Testing a 2-RDM bound against second-order perturbation theory: 8 electrons in 7 orbitals of [NC···H···H]⁻ with H1 1.29 Å from C and 1.01 Å from H4

The reacting complex [NC···H···H]⁻, with H1 1.29 Å from C and 1.01 Å from H4, in a straight line. It lies along z. Bond lengths in Å: C–N 1.14. We keep 8 electrons in 7 localized RHF/def2-SVP orbitals, and freeze the other 8. Filled in the mean field: 1 = σ(H1–C), 2 = πx(C–N), 3 = πy(C–N), 4 = σ(H1–H4). Empty: 5 = πx*(C–N), 6 = πy*(C–N), 7 = σ*(C–H1–H4).

H = Σ h_pq E_pq + ½ Σ (pq|rs)(E_pq E_rs − δ_qr E_ps), where E_pq = a_p†a_q + b_p†b_q, and a and b annihilate up and down electrons. Our bounds are for this finite model, defined by these rounded integrals, with h_pq = h_qp, (pq|rs) = (qp|rs) = (rs|pq) and all others zero. Repulsion integrals under 3 were replaced by their mean field. All energies are in millihartree.
h11 = −3143, h22 = −2844, h33 = −2844, h44 = −2145, h55 = −2578, h66 = −2578, h77 = −2039, h14 = −173, h17 = −204, h25 = −140, h36 = −140, h47 = 306
(11|11) = 649, (11|22) = 378, (11|33) = 378, (11|44) = 327, (11|55) = 452, (11|66) = 452, (11|77) = 530, (22|22) = 529, (22|33) = 486, (22|44) = 191, (22|55) = 521, (22|66) = 484, (22|77) = 286, (33|33) = 529, (33|44) = 191, (33|55) = 484, (33|66) = 521, (33|77) = 286, (44|44) = 560, (44|55) = 213, (44|66) = 213, (44|77) = 496, (55|55) = 555, (55|66) = 511, (55|77) = 337, (66|66) = 555, (66|77) = 337, (77|77) = 638
(12|12) = 22, (13|13) = 22, (14|14) = 17, (15|15) = 51, (16|16) = 51, (17|17) = 104, (23|23) = 22, (25|25) = 146, (26|26) = 14, (27|27) = 5, (35|35) = 14, (36|36) = 146, (37|37) = 5, (47|47) = 106, (56|56) = 22, (57|57) = 14, (67|67) = 14
(11|14) = 24, (11|17) = 67, (11|25) = 113, (11|36) = 113, (11|47) = −101, (22|14) = −7, (22|17) = 71, (22|25) = −49, (22|36) = −43, (22|47) = −43, (33|14) = −7, (33|17) = 71, (33|25) = −43, (33|36) = −49, (33|47) = −43, (44|14) = 20, (44|17) = −80, (44|25) = 38, (44|36) = 38, (44|47) = 39, (55|14) = −6, (55|17) = 90, (55|25) = −12, (55|36) = −12, (55|47) = −54, (66|14) = −6, (66|17) = 90, (66|25) = −12, (66|36) = −12, (66|47) = −54, (77|14) = 47, (77|17) = −58, (77|25) = 80, (77|36) = 80, (77|47) = −80
(12|15) = 31, (12|24) = −3, (12|27) = 9, (12|45) = −3, (12|57) = 15, (13|16) = 31, (13|34) = −3, (13|37) = 9, (13|46) = −3, (13|67) = 15, (14|17) = −28, (14|47) = −31, (15|24) = −3, (15|27) = 14, (15|45) = −5, (15|57) = 24, (16|34) = −3, (16|37) = 14, (16|46) = −5, (16|67) = 24, (17|25) = 30, (17|36) = 30, (17|47) = 11, (23|26) = −3, (23|35) = −3, (23|56) = 19, (25|36) = 117, (25|47) = −17, (26|35) = 14, (27|57) = 8, (36|47) = −17, (37|67) = 8, (45|57) = −3, (46|67) = −3

To see why a bound on the energy E of the lowest singlet is loose, we weaken the correlation. Let F = Σ ε_p n_p, where ε is the diagonal of the Fock matrix, and replace H by F + λ(H − F). Does the bound get the energy right to second order in λ, and which conditions make it do so? The variational 2-RDM (two-electron reduced density matrix) lower bound, or bootstrap, is a semidefinite program. Its unknowns are the one- and two-body moments (expectation values), and it minimizes ⟨H⟩ under conditions that the true state meets. The moments that it finds, the minimizer, need not be those of any state. They can be taken real, and averaged over spin rotations and the changes of orbitals' signs that leave H unchanged. We start with the sum rules ⟨N⟩ = 8, ⟨E_pq N⟩ = 8⟨E_pq⟩ and ⟨S²⟩ = 0, and with ⟨O†O⟩ ≥ 0 for every O that removes two electrons (the P condition), adds two (Q) or moves one (G). At each step we try further conditions, shortlist them by their results, and from that list keep the cheapest that gains at least two thirds as much as the best, as λ → 0 when we aim at weak coupling and otherwise at λ = 1. But if we aim at weak coupling and some get the second order right, we keep the cheapest of those.

For orbital 1, say, α1 = a1†a1, β1 = b1†b1, α1′ = 1 − α1, n1 = E11, m1 = 2 − n1, S1 is its spin, and z1, s1 and d1 project on zero, single and double occupation. A configuration lists the number of electrons in each orbital. The upper bound comes from a trial state, here the lowest singlet eigenvector, at −12136.485. Its main configurations, with their weights rounded down, are 2222000 93.5%, 2112110 2.0%, 2022200 1.4%, 2202020 1.4%, 2220002 0.36%, 0222002 0.23%. Numbers are computed in floating point unless they are called proved. Proved bounds are rounded outwards. Unproved energies and gains can be off by 1 in their last digit, as we round them so that they add up. Working uses the printed numbers, an expectation value given without working uses the unrounded moments, and a 0 may be a small number rounded.

The ε_p = h_pp + Σ_i [2(pp|ii) − (pi|pi)], summed over filled i, are −389, −249, −249, −184, 551, 551 and 937. The mean-field determinant has ⟨H⟩ = −12047.
Second-order perturbation theory lowers the energy by λ² times the sum over excitations of a squared matrix element divided by the rise in F. That is 4(117² − 117·14 + 14²)/1600 ≈ 30.62 for 23→56, 146²/1600 ≈ 13.32 for 22→55, 146²/1600 ≈ 13.32 for 33→66, 106²/2242 ≈ 5.01 for 44→77, 104²/2652 ≈ 4.08 for 11→77, 51²/1880 ≈ 1.38 for 11→55, 51²/1880 ≈ 1.38 for 11→66, 4(14² − 14·30 + 30²)/2126 ≈ 1.27 for 12→57 and 2.91 for the rest, which add up to 73.29.

At λ = 1, ½ and ¼, the lowest singlet's energy less the determinant's, divided by λ², is −89.485, −80.046 and −76.456. The gaps that P, Q and G leave, divided by λ², are 9.763, 4.914 and 3.831. Their limit as λ → 0 comes from another semidefinite program, for the first- and second-order changes in the moments, and is 3.253. It isn't zero, so P, Q and G get even the second-order energy wrong.

Step 1. We aim at weak coupling, and look at λ = ¼, with the lowest eigenvector there as the trial state. We show a few of the moments, rounded, in units of 10⁻⁵. We mostly pick ones that differ a lot from the trial state's, or that a test below depends on.
moment | meaning | trial state | minimizer
z1 | σ(H1–C) empty | 21 | 30
m1n7 | holes in σ(H1–C) times electrons in σ*(C–H1–H4) | 51 | 96
m4n7 | holes in σ(H1–H4) times electrons in σ*(C–H1–H4) | 67 | 92
n5n7 | electrons in πx*(C–N) times electrons in σ*(C–H1–H4) | 6 | 58
n6n7 | electrons in πy*(C–N) times electrons in σ*(C–H1–H4) | 6 | 58
S1·S7 | spin correlation of σ(H1–C) and σ*(C–H1–H4) | −4 | 0
E51E72 | electrons from σ(H1–C) to πx*(C–N) and from πx(C–N) to σ*(C–H1–H4) | −45 | −465
Against the trial state, the minimizer changes the terms of H that move no electrons by +0.246. Among the others, it saves most on moving two electrons from σ(H1–C) and πx(C–N) to πx*(C–N) and σ*(C–H1–H4) (−0.085), then two electrons from σ(H1–C) and πy(C–N) to πy*(C–N) and σ*(C–H1–H4) (−0.085), then a pair from σ(H1–H4) to σ*(C–H1–H4) (−0.079).
With K = n5 + n6 + n7 electrons excited, ⟨K(K − 1)⟩/⟨K⟩ would be 1 for double excitations alone. It is 1.00 in the trial state and 1.36 in the minimizer, whose excitations come in larger bunches.

To leading order, a double excitation's probability is the square of its amplitude, the moment that moves two electrons from given filled to given empty spin orbitals. So the sum of those squares, divided by half the number of excited electrons, should be at most 1 to that order. It is 0.998 in the trial state and 1.046 in the minimizer, which gets more amplitude than it pays for in excited electrons.

To find the numbered tests, we scan thousands of simple inequalities at the minimizer, and pick a few that it breaks, favouring short ones with a large estimated gain.

(1) An odd number of electrons in σ(H1–C), σ(H1–H4) and σ*(C–H1–H4) leaves a net spin. With Y = m1 + m4 − n7 − 1 and T = S1 + S4 + S7, Y + 2Tz is odd, so its square is at least 1, and averaging over rotations gives 3Y² + 4T² ≥ 3.
⟨Y²⟩ = ⟨1 − m1 − m4 + 3 n7 + 2 z1 + 2 z4 + 2 d7 + 2 m1m4 − 2 m1n7 − 2 m4n7⟩ = 100000 − 61 − 47 + 3(68) + 2(30) + 2(21) + 2(33) + 2(28) − 2(96) − 2(92) = 99944
⟨T²⟩ = ⟨¾ s1 + ¾ s4 + ¾ s7 + 2 S1·S4 + 2 S1·S7 + 2 S4·S7⟩ = ¾(0) + ¾(5) + ¾(1) + 2(−1) + 2(0) + 2(−2) = −1.5
⟨3Y² + 4T² − 3⟩ = 3(99944) + 4(−1.5) − 300000 = −174, which is impossible. The trial state gives 19.3.

Erdahl's T2 condition is ⟨O†O + OO†⟩ ≥ 0 for any sum O of products of a creator followed by two annihilators. The three-body terms cancel.
(2) This tests the amplitude for moving two electrons from σ(H1–C) and πy*(C–N) to πy(C–N) and σ*(C–H1–H4) with the T2 operators u = b1†a1b7 and v = b3†a1b6, writing (u,v) for ⟨u†v + vu†⟩.
(u,u) = ⟨α1β1′β7 + α1′β1β7′⟩ = ⟨½ m1 − z1 − ⅔ S1·S7⟩ = ½(61) − 30 − ⅔(0) = 0.5
(v,v) = ⟨α1β3′β6 + α1′β3β6′⟩ = ⟨½ m1 − ¼ m1m3 − ¼ m1n6 + ¼ m3n6 + ⅓ S1·S3 − ⅓ S1·S6 − ⅓ S3·S6⟩ = ½(61) − ¼(42) − ¼(68) + ¼(381) + ⅓(−2) − ⅓(2) − ⅓(−97) ≈ 129
(u,v) = ⟨−b3†b7†b6b1⟩ = ⟨−⅙ E31E76 + ⅙ E71E36⟩ = −⅙(−91) + ⅙(101) = 32
For O = 6u − v, (O,O) = 36(0.5) + 129 − 12(32) = −237, which is impossible. The trial state gives 122.

T1 is like T2, but for products of three annihilators. T2′ extends T2 by letting each of its two squares add its own single annihilators, on any of the same orbitals, to O. Braces limit O to some orbitals. Three sets in braces give the orbitals for each of O's three factors. Doublet or quartet limits O to that spin. Three-positivity is ⟨O†O⟩ ≥ 0 for every O with terms of degree one and three, with the three-body moments as new unknowns.
A condition's cost is its number of Lagrange multipliers: one for an equation or inequality, and r(r + 1)/2 for each spin block with r rows, which makes 3724 for P, Q and G.
Several candidates are chosen in advance, with each factor on all the filled or all the empty orbitals. They include two blocks of T2′ that we already expect, together, to get the second order right. To search for good orbitals for another condition, we estimate the gains of many choices at the λ that we look at, solve with up to three of the most promising, and list the best at that λ. Other candidates may just take the orbitals of a numbered test. In all we solve with 20 conditions, and list 13.
condition | cost | gap/λ² at 1 | at ½ | at ¼ | as λ → 0
(1) alone | 1 | 8.763 | 4.380 | 3.465 | 3.016
(2) with any coefficients | 3 | 9.589 | 4.253 | 3.096 | 2.549
T1 on {1,2,3,4}{5,6,7}{5,6,7} | 744 | 8.872 | 4.490 | 3.478 | 3.010
T2 on {1,2,3,4}†{5,6,7}{5,6,7} | 744 | 9.763 | 4.914 | 3.831 | 3.253
three-positivity on {1,4,7} | 1094 | 6.979 | 3.130 | 2.167 | 1.614
quartet T2 on {1,3,4,6,7} | 1275 | 8.160 | 2.934 | 1.776 | 1.177
T2′ on {1,2,3,4}†{5,6,7}{5,6,7} | 1353 | 7.857 | 2.717 | 1.481 | 0.628
T2′ on {5,6,7}†{1,2,3,4}{1,2,3,4} | 2124 | 7.348 | 2.221 | 1.035 | 0.328
T2 on {1,2,5,7} | 2380 | 8.085 | 3.271 | 2.227 | 1.701
T2′ on {1,7}†{1,6,7}{1,2,3,5,7} | 2380 | 7.627 | 2.744 | 1.780 | 1.409
T2 on {5,6,7}†{1,2,3,4}{5,6,7} | 3294 | 8.229 | 3.465 | 2.434 | 1.943
T2′ on {1,2,3,4}†{5,6,7}{5,6,7} plus T2′ on {5,6,7}†{1,2,3,4}{1,2,3,4} | 3477 | 6.751 | 1.939 | 0.787 | 0.000
doublet T1 | 6328 | 3.600 | 1.471 | 1.100 | 1.024
The cheapest that gets the second order right, to these digits, is T2′ on {1,2,3,4}†{5,6,7}{5,6,7} plus T2′ on {5,6,7}†{1,2,3,4}{1,2,3,4}. We keep T2′ on {1,2,3,4}†{5,6,7}{5,6,7} plus T2′ on {5,6,7}†{1,2,3,4}{1,2,3,4}.

Step 2. We aim at full strength, and look at λ = 1. The unit is now 10⁻⁴.
moment | meaning | trial state | minimizer
z1 | σ(H1–C) empty | 52 | 100
m1n5 | holes in σ(H1–C) times electrons in πx*(C–N) | 76 | 319
m1n6 | holes in σ(H1–C) times electrons in πy*(C–N) | 76 | 319
m1n7 | holes in σ(H1–C) times electrons in σ*(C–H1–H4) | 125 | 305
E52E63 | electrons from πx(C–N) to πx*(C–N) and from πy(C–N) to πy*(C–N) | −2753 | −2925
Against the trial state, the minimizer changes the terms of H that move no electrons by +11.27. Among the others, it saves most on moving two electrons from πx(C–N) and πy(C–N) to πx*(C–N) and πy*(C–N) (−4.04), then an electron from σ(H1–C) to σ*(C–H1–H4) (−2.26), then a pair from σ(H1–C) to πx*(C–N) (−1.90).
⟨K(K − 1)⟩/⟨K⟩ is 1.72, against 1.11 in the trial state.

(3) This tests the amplitude for moving an electron from σ(H1–C) to σ*(C–H1–H4) with the T1 operators u = a1a4b7, v = a1b4a7 and w = a4a7b7.
(u,u) = ⟨α1α4β7 + α1′α4′β7′⟩ = ⟨½ n7 + ¼ m1m4 − ¼ m1n7 − ¼ m4n7 + ⅓ S1·S4 − ⅓ S1·S7 − ⅓ S4·S7⟩ = ½(197) + ¼(87) − ¼(305) − ¼(222) + ⅓(−9) − ⅓(−3) − ⅓(−6) = −11.5, which is already impossible
(v,v) = ⟨α1β4α7 + α1′β4′α7′⟩ = ⟨½ n7 + ¼ m1m4 − ¼ m1n7 − ¼ m4n7 − ⅓ S1·S4 + ⅓ S1·S7 − ⅓ S4·S7⟩ = ½(197) + ¼(87) − ¼(305) − ¼(222) − ⅓(−9) + ⅓(−3) − ⅓(−6) = −7.5, which is already impossible
(w,w) = ⟨α4α7β7 + α4′α7′β7′⟩ = ⟨½ m4 + d7 − ½ m4n7⟩ = ½(123) + 86 − ½(222) = 36.5
(u,v) = ⟨−a4†b7†b4a7⟩ = ⟨⅔ S4·S7⟩ = ⅔(−6) = −4
(u,w) = ⟨a7†a1α4′ − a7†a1β7⟩ = ⟨−½ E71n7 + ⅙ E71m4 + ⅙ E74E41⟩ = −½(26) + ⅙(−24) + ⅙(−4) ≈ −17.7
(v,w) = ⟨−a4†b7†b4a1⟩ = ⟨⅙ E71m4 − ⅓ E74E41⟩ = ⅙(−24) − ⅓(−4) ≈ −2.7
For O = 2u + v + w, (O,O) = 4(−11.5) + (−7.5) + 36.5 + 4(−4) + 4(−17.7) + 2(−2.7) ≈ −109, which is impossible. The trial state gives 50.

(4) The spin of σ(H1–C) can't pair fully with πx(C–N) and πy(C–N) at once. They have spin j ≤ 1, and its product with a spin ½ is at least −(j + 1)/2. So S1·(S2 + S3) ≥ −s1.
⟨s1 + S1·S2 + S1·S3⟩ = 28 + (−22) + (−22) = −16, which is impossible. The trial state gives 10.4. Mixing in 16/26.4 ≈ 61% of the trial state would repair it, so alone it can close at most that much of the gap.

We solve with 10 conditions, and list 7.
condition | cost | gap/λ² at 1 | at ½ | at ¼ | as λ → 0
(4) alone | 1 | 6.715 | 1.907 | 0.778 | 0.000
T1 on {4}{7}{1,7} | 7 | 6.076 | 1.772 | 0.709 | 0.000
quartet T1 | 630 | 6.279 | 1.792 | 0.697 | 0.000
T1 on {1,2,3,4}{5,6,7}{5,6,7} | 744 | 6.338 | 1.815 | 0.729 | 0.000
T1 on {1,2,3,5,6,7} | 2695 | 4.433 | 0.973 | 0.346 | 0.000
T2′ on {1,2,3,5,6}†{1,2,3}{1,5,6} | 5380 | 5.491 | 1.482 | 0.550 | 0.000
T2 on {1,2,3,4}†{1,2,3,4}{5,6,7} | 5832 | 5.443 | 1.308 | 0.432 | 0.000
We keep T1 on {1,2,3,5,6,7}.

Step 3. We aim at full strength, and look at λ = 1.
moment | meaning | trial state | minimizer
m1n7 | holes in σ(H1–C) times electrons in σ*(C–H1–H4) | 125 | 238
m4n5 | holes in σ(H1–H4) times electrons in πx*(C–N) | 12 | 98
m4n6 | holes in σ(H1–H4) times electrons in πy*(C–N) | 12 | 98
m4n7 | holes in σ(H1–H4) times electrons in σ*(C–H1–H4) | 163 | 227
E52E63 | electrons from πx(C–N) to πx*(C–N) and from πy(C–N) to πy*(C–N) | −2753 | −2924
Against the trial state, the minimizer changes the terms of H that move no electrons by +8.76. Among the others, it saves most on moving two electrons from πx(C–N) and πy(C–N) to πx*(C–N) and πy*(C–N) (−3.88), then an electron from σ(H1–C) to σ*(C–H1–H4) (−1.63), then a pair from σ(H1–C) to πx*(C–N) (−1.24).
⟨K(K − 1)⟩/⟨K⟩ is 1.40, against 1.11 in the trial state.

(5) An odd number of electrons in σ(H1–C), σ(H1–H4) and σ*(C–H1–H4) leaves a net spin. With Y = m1 + m4 − n7 − 1 and T = S1 + S4 − S7, Y + 2Tz is odd, so 3Y² + 4T² ≥ 3.
⟨Y²⟩ = ⟨1 − m1 − m4 + 3 n7 + 2 z1 + 2 z4 + 2 d7 + 2 m1m4 − 2 m1n7 − 2 m4n7⟩ = 10000 − 190 − 128 + 3(180) + 2(80) + 2(49) + 2(76) + 2(78) − 2(238) − 2(227) = 9858
⟨T²⟩ = ⟨¾ s1 + ¾ s4 + ¾ s7 + 2 S1·S4 − 2 S1·S7 − 2 S4·S7⟩ = ¾(29) + ¾(30) + ¾(28) + 2(−10) − 2(−4) − 2(−7) ≈ 67
⟨3Y² + 4T² − 3⟩ = 3(9858) + 4(67) − 30000 = −158, which is impossible. The trial state gives 255.

We can ask that a few orbitals have a positive reduced density matrix, with only the electron numbers and spins that the other orbitals can complete. Its higher moments are new unknowns, shared with any other condition on those orbitals.
We solve with 8 conditions, and list 7.
condition | cost | gap/λ² at 1 | at ½ | at ¼ | as λ → 0
density matrix of {1,4,7} | 105 | 3.324 | 0.811 | 0.268 | 0.000
T1 on {1,2,3,4}{5,6,7}{5,6,7} | 744 | 4.433 | 0.971 | 0.346 | 0.000
density matrix of {1,4,6,7} | 902 | 3.242 | 0.784 | 0.256 | 0.000
T1 on {1,2,3,4}{1,2,3,4}{5,6,7} | 1347 | 3.936 | 0.904 | 0.308 | 0.000
T2 on {5,6,7}†{1,2,3,4}{5,6,7} | 3294 | 4.422 | 0.961 | 0.338 | 0.000
all of T1 | 6958 | 2.961 | 0.725 | 0.244 | 0.000
T2 on {1,2,4,5,7}†{1,4,5,7}{1,2,4,5,7} | 8535 | 3.686 | 0.771 | 0.253 | 0.000
We keep the density matrix of {1,4,7}.

Step 4. We aim at full strength, and look at λ = 1.
moment | meaning | trial state | minimizer
n5 | electrons in πx*(C–N) | 582 | 640
n6 | electrons in πy*(C–N) | 582 | 640
m1n7 | holes in σ(H1–C) times electrons in σ*(C–H1–H4) | 125 | 166
m4n7 | holes in σ(H1–H4) times electrons in σ*(C–H1–H4) | 163 | 180
E52E63 | electrons from πx(C–N) to πx*(C–N) and from πy(C–N) to πy*(C–N) | −2753 | −2933
Against the trial state, the minimizer changes the terms of H that move no electrons by +6.39. Among the others, it saves most on moving two electrons from πx(C–N) and πy(C–N) to πx*(C–N) and πy*(C–N) (−4.03).

(6) This tests the amplitude for moving two electrons from πx(C–N) and πx*(C–N) to σ(H1–C) and σ*(C–H1–H4) with the T1 operators u = a1a4a7, v = a2a4a5 and w = a3a4a6.
(u,u) = ⟨α1α4α7 + α1′α4′α7′⟩ = ⟨½ n7 + ¼ m1m4 − ¼ m1n7 − ¼ m4n7 + ⅓ S1·S4 + ⅓ S1·S7 + ⅓ S4·S7⟩ = 0
(v,v) = ⟨α2α4α5 + α2′α4′α5′⟩ = ⟨½ n5 + ¼ m2m4 − ¼ m2n5 − ¼ m4n5 + ⅓ S2·S4 + ⅓ S2·S5 + ⅓ S4·S5⟩ = 31
(w,w) = ⟨α3α4α6 + α3′α4′α6′⟩ = ⟨½ n6 + ¼ m3m4 − ¼ m3n6 − ¼ m4n6 + ⅓ S3·S4 + ⅓ S3·S6 + ⅓ S4·S6⟩ = 31
(u,v) = ⟨a1†a7†a5a2⟩ = ⟨⅙ E12E75 − ⅙ E72E15⟩ = −4
(u,w) = ⟨a1†a7†a6a3⟩ = ⟨⅙ E13E76 − ⅙ E73E16⟩ = −4
(v,w) = ⟨a3†a6†a5a2⟩ = ⟨⅙ E32E65 − ⅙ E62E35⟩ = −6
For O = 9u + v + w, (O,O) = 81(0) + 31 + 31 + 18(−4) + 18(−4) + 2(−6) = −94, which is impossible. The trial state gives 191.

We solve with 7 conditions, and list 6.
condition | cost | gap/λ² at 1 | at ½ | at ¼ | as λ → 0
(6) with any coefficients | 6 | 3.285 | 0.788 | 0.261 | 0.000
density matrix of {1,3,6,7} | 902 | 2.997 | 0.742 | 0.242 | 0.000
T1 on {1,2,3,4}{1,2,3,4}{5,6,7} | 1347 | 3.250 | 0.768 | 0.250 | 0.000
T2 on {1,2,3,4}†{1,2,3,4}{5,6,7} | 5832 | 3.256 | 0.759 | 0.226 | 0.000
T2′ on {1,2,3,5,6,7}†{1,2,3,5,6}{1,2,3,5,6} | 15033 | 2.226 | 0.630 | 0.213 | 0.000
doublet T2 on {1,3,4,5,6,7}†{1,3,7}{1,2,4,5,6} | 15225 | 3.091 | 0.776 | 0.261 | 0.000
We keep T2′ on {1,2,3,5,6,7}†{1,2,3,5,6}{1,2,3,5,6}.

At λ = 1 the gap is now 2.226, and the error in the second-order energy has gone from 3.253 to 0.000. Leaving out each addition in turn would lose 0.593, 0.214, 1.209 and 1.098 at λ = 1. For comparison, P, Q and G would leave 3.590 with all of T1 at a cost of 6958, or 0.689 with all of T2′ at a cost of 74781.

For the conditions that we kept, the Lagrange multipliers write H as a constant plus terms with nonnegative expectation values (a sum-of-squares certificate, too long to print). Rounding them and the trial state, checking in exact arithmetic and rounding the result outwards proves −12138.712 ≤ E ≤ −12136.484.
Evaluating the certificate in the trial state shows where the remaining gap is, rounded so as to add up: 0.036 in P, 0.074 in Q, 0.811 in G, 0.226 in T2′ on {1,2,3,4}†{5,6,7}{5,6,7} plus T2′ on {5,6,7}†{1,2,3,4}{1,2,3,4}, 0.144 in T1 on {1,2,3,5,6,7}, 0.194 in the density matrix of {1,4,7} and 0.741 in T2′ on {1,2,3,5,6,7}†{1,2,3,5,6}{1,2,3,5,6}.